Two bosons in a double well, in one dimension

Two bosons (ħ = m = 1) move in the continuum on the whole line, in the potential v(x) = −2/cosh²((x + 1)/0.75) − 2.5/cosh²((x − 1)/0.75). They have the Gaussian repulsion w(r) = 0.5 exp(−r²). E is the lowest level, and E′ the second level.

Bounds, including those on v, orbital energies and Onsager's cost, are rounded outwards (lower ones down, upper ones up). Gaps come from the printed numbers.

Cutting the line at ±11 with Neumann conditions can only lower E, and v ≥ −0.001 outside. With one or two particles out there, their repulsion dropped and the rest bounded as below, the energy is at least −1.567 − 0.001 = −1.568 or −2 × 0.001 = −0.002. So a lower bound for |x| < 11 holds on the whole line, up to −1.568.

Inside the cuts, orbitals 1 to 5 have energies of at least −1.567, −1.003, −0.047, 0.012, 0.026. Dropping w gives E ≥ −2 × 1.567 = −3.134.

Onsager: w is positive definite, so the two particles with countercharges 0.6 and 1.1 at −1 and 1 have energy ≥ 0, self-terms included. In place of their repulsion, v gains 0.6w(|x + 1|) + 1.1w(|x − 1|), at a cost of ½(2 + 0.6² + 1.1²)w(0) + 0.66w(2) ≤ 0.899. The new levels inside the cuts give E ≥ −2 × 1.161 − 0.899 = −3.221, worse than dropping w.

A preliminary trial state gives E ≤ −2.9. Bazley's inequality w ≥ P[P(w + c)⁻¹P]⁻¹P − c holds for any projection P and shift c > 0. If P keeps the orbital products with energy under the cutoff −2.9 + c, all others stay at or above −2.9, and a finite matrix gives the bound. For the orbitals (1,1) alone, ⟨w⟩ ≈ 0.259 would become 1/1.082 − 0.7 ≈ 0.224 at c = 0.7. The cutoff −2.2 keeps (1,1) and (1,2), where 1/(w + 0.7) ≈ [[1.082, −0.094], [−0.094, 1.111]]. From unrounded entries and orbital energies, H becomes [[−2.902, 0.079], [0.079, −2.363]], which gives −2.914. The best trial state's main configurations in the first eight orbitals have these uncertified weights.
orbitals | energy | in that matrix's lowest state | in the best trial state (hard-wall orbitals)
(1,1) | −2 × 1.567 = −3.134 | 0.9798 | 0.9666
(1,2) | −1.567 − 1.003 = −2.570 | 0.0202 | 0.0213
(2,2) | −2 × 1.003 = −2.006 | left out | 0.0089
(1,3) | −1.567 − 0.047 = −1.614 | left out | 0.0015
(1,5) | −1.567 + 0.026 = −1.541 | left out | 0.0002
all others | – | under 0.0005 | 0.0015

Rayleigh–Ritz with walls at ±11 gives upper bounds, and gaps are relative to w's effect, 0.233.
c | cutoff | Neumann states | lower | upper | gap | time
0.7 | −2.2 | 2 | −2.914 | −2.884 | 13% | 80 ms
1.5 | −1.4 | 7 | −2.9038 | −2.8969 | 3.0% | 90 ms
3 | 0.1 | 32 | −2.9012 | −2.8992 | 0.86% | 0.10 s
5 | 2.1 | 119 | −2.90064 | −2.90028 | 0.15% | 0.14 s
10 | 7.1 | 320 | −2.900558 | −2.900541 | 0.0073% | 0.40 s
So −2.900558 ≤ E ≤ −2.900541. The trial state has ⟨w⟩ ≈ 0.204 and largest natural occupations 1.9766, 0.0226, 0.0008, under 0.0001, with 0.63 and 1.37 particles nearest to x = −1 and 1.

The same method encloses the other states.
state | bound without w (inside the cuts) | main orbitals and weight | lower | upper | minus E
second level | −2.570 | (1,2), 95% | −2.3399673 | −2.3399652 | [0.5605737, 0.5605928]
third level | −2.006 | (2,2), 96% | −1.7872970 | −1.7872949 | [1.1132440, 1.1132631]

Other repulsions give:
w | E | E′ − E
0.05 exp(−r²) | [−3.10737, −3.10736] | [0.56165, 0.56167]
0.125 exp(−r²) | [−3.06980, −3.06979] | [0.55922, 0.55925]
0.25 exp(−r²) | [−3.00985, −3.00984] | [0.55693, 0.55696]
0.75 exp(−r²) | [−2.80603, −2.80602] | [0.57732, 0.57734]